Quantum Max Cut on a graph with 7 vertices and 14 edges

On 7 qubits, hᵢⱼ = (1 − SWAPᵢⱼ)/2 projects on a singlet. Bound the top eigenvalue λ of Σ hᵢⱼ over the 14 edges 1–2, 1–3, 1–7, 2–3, 2–4, 2–6, 3–4, 3–5, 3–6, 4–5, 4–7, 5–6, 5–7, 6–7.

Bounds are rounded outwards (lower ones down, upper ones up). Percentages come from the printed bounds, and the share of λ that the matching achieves is rounded down.

Any state's score bounds λ from below. A maximum cut, {1,4,5,6} | {2,3,7}, misses 2–3, 4–5, 5–6, and scores 11/2 as a product state. Singlets on the matching 2–6, 3–5, 4–7 leave 1/4 on the other edges, and score 3 + 11/4 = 5.75.

From above, a star of d edges has Σh ≤ (d+1)/2, so the positive parts of 2⟨h⟩ − 1 form a fractional matching. Its dual, yᵢ + yⱼ ≥ 1 with y = 1/2 on every vertex, gives λ ≤ (14 + 3.5)/2 = 8.75.

Squares of Hermitian operators are nonnegative, and expand by h² = h and {hᵢⱼ, hᵢₖ} = (hᵢⱼ + hᵢₖ − hⱼₖ)/2. Images are under (4 6).
  (8 − 3h₁₂ − 5h₁₃ − 4h₁₇)² = 64 − 25.5h₁₂ − 37.5h₁₃ − 32h₁₇ − 7.5h₂₃ − 6h₂₇ − 10h₃₇, weight 5
  (8 − 3(h₁₂ + h₂₃) − 4(h₂₄ + h₂₆))² = 64 − 22.5(h₁₂ + h₂₃) − 28(h₂₄ + h₂₆) − 4.5h₁₃ − 6(h₁₄ + h₁₆ + h₃₄ + h₃₆) − 8h₄₆, weight 6
  (5 − 2(h₁₃ + h₂₃ + h₃₄ + h₃₅ + h₃₆))² = 25 − 8(h₁₃ + h₂₃ + h₃₄ + h₃₅ + h₃₆) − 2(h₁₂ + h₁₄ + h₁₅ + h₁₆ + h₂₄ + h₂₅ + h₂₆ + h₄₅ + h₄₆ + h₅₆), weight 8
  (9 − 4(h₂₄ + h₃₄ + h₄₅ + h₄₇))² = 81 − 32(h₂₄ + h₃₄ + h₄₅ + h₄₇) − 8(h₂₃ + h₂₅ + h₂₇ + h₃₅ + h₃₇ + h₅₇), weight 3, 2 images
  (9 − 3h₁₇ − 4(h₄₇ + h₅₇ + h₆₇))² = 81 − 27h₁₇ − 34(h₄₇ + h₅₇ + h₆₇) − 6(h₁₄ + h₁₅ + h₁₆) − 8(h₄₅ + h₄₆ + h₅₆), weight 4
  (3 − 2(h₃₄ + h₃₅ + h₄₅))² = 9 − 6(h₃₄ + h₃₅ + h₄₅), weight 14, 2 images
  (3 − 2(h₄₅ + h₄₇ + h₅₇))² = 9 − 6(h₄₅ + h₄₇ + h₅₇), weight 8, 2 images
The weighted sum is ≥ 0, with constant 5×64 + 6×64 + 8×25 + 2×3×81 + 4×81 + 2×14×9 + 2×8×9 = 2110. Dropping non-edges, each coefficient of −h should reach 280:
  1–2: 5×25.5 + 6×22.5 + 8×2 = 278.5, short by 1.5
  1–3: 5×37.5 + 6×4.5 + 8×8 = 278.5, short by 1.5
  1–7: 5×32 + 4×27 = 268, short by 12
  2–3: 5×7.5 + 6×22.5 + 8×8 + 2×3×8 = 284.5
  2–4, 2–6: 6×28 + 8×2 + 3×32 = 280
  3–4, 3–6: 6×6 + 8×8 + 3×32 + 14×6 = 280
  3–5: 8×8 + 2×3×8 + 2×14×6 = 280
  4–5, 5–6: 8×2 + 3×32 + 4×8 + 14×6 + 8×6 = 276, short by 4 each
  4–7, 6–7: 3×32 + 4×34 + 8×6 = 280
  5–7: 2×3×8 + 4×34 + 2×8×6 = 280
Since h ≤ 1, λ ≤ (2110 + 23)/280 < 7.6179.

Diagonalization certifies 7.12405 ≤ λ ≤ 7.12406. Measured from the lower end, the stars are 23% off and these squares 6.9%. At level k of a hierarchy, a semidefinite program finds the best sum of squares of degree-k polynomials in Paulis or swaps:
  Pauli level 1 (16 moments): λ ≤ 9.9430, 40% off
  swap level 1 (81 moments): λ ≤ 7.2345, 1.6% off
  Pauli level 2 (81 moments): λ ≤ 7.2106, 1.2% off
  swap level 2 (141 moments, 0.8 s): λ ≤ 7.12406, <0.001% off

Uncertified ⟨h⟩ at swap level 1 (in brackets, the top eigenstate), for one edge of each symmetry class: 0.53 (0.55) on 1–2, 0.68 (0.66) on 1–3, 0.70 (0.66) on 1–7, 0.12 (0.09) on 2–3, 0.69 (0.67) on 2–4, 0.51 (0.59) on 3–4, 0.47 (0.48) on 3–5, 0.39 (0.24) on 4–5, 0.59 (0.65) on 4–7, 0.35 (0.37) on 5–7. The relaxation puts 7.695 on the 21 pairs within {1…7}, where a total spin ≥ 1/2 allows (7 − 1)(7 + 3)/8 = 7.5. That constraint alone gives 7.1279, closing 97% of the gap.

Total spin 7/2 scores 0. For each lower total spin S, the top eigenvalue, and its bound from swap level 1 with ⟨hS²⟩ = S(S+1)⟨h⟩ imposed:
  S = 5/2, irrep [6,1], dimension 7 − 1 = 6: x/2 ≈ 3.387, where x⁴ − 18x³ + 117x² − 326x + 329 = 0; bound 3.388
  S = 3/2, irrep [5,2], dimension 21 − 7 = 14: 5.763; bound 5.768
  S = 1/2, irrep [4,3], dimension 35 − 21 = 14: 7.124; bound 7.128
Only S = 1/2 has a bound reaching λ.

By the printed squares alone, the matching achieves 5.75/7.6179 ≥ 75.4% of λ.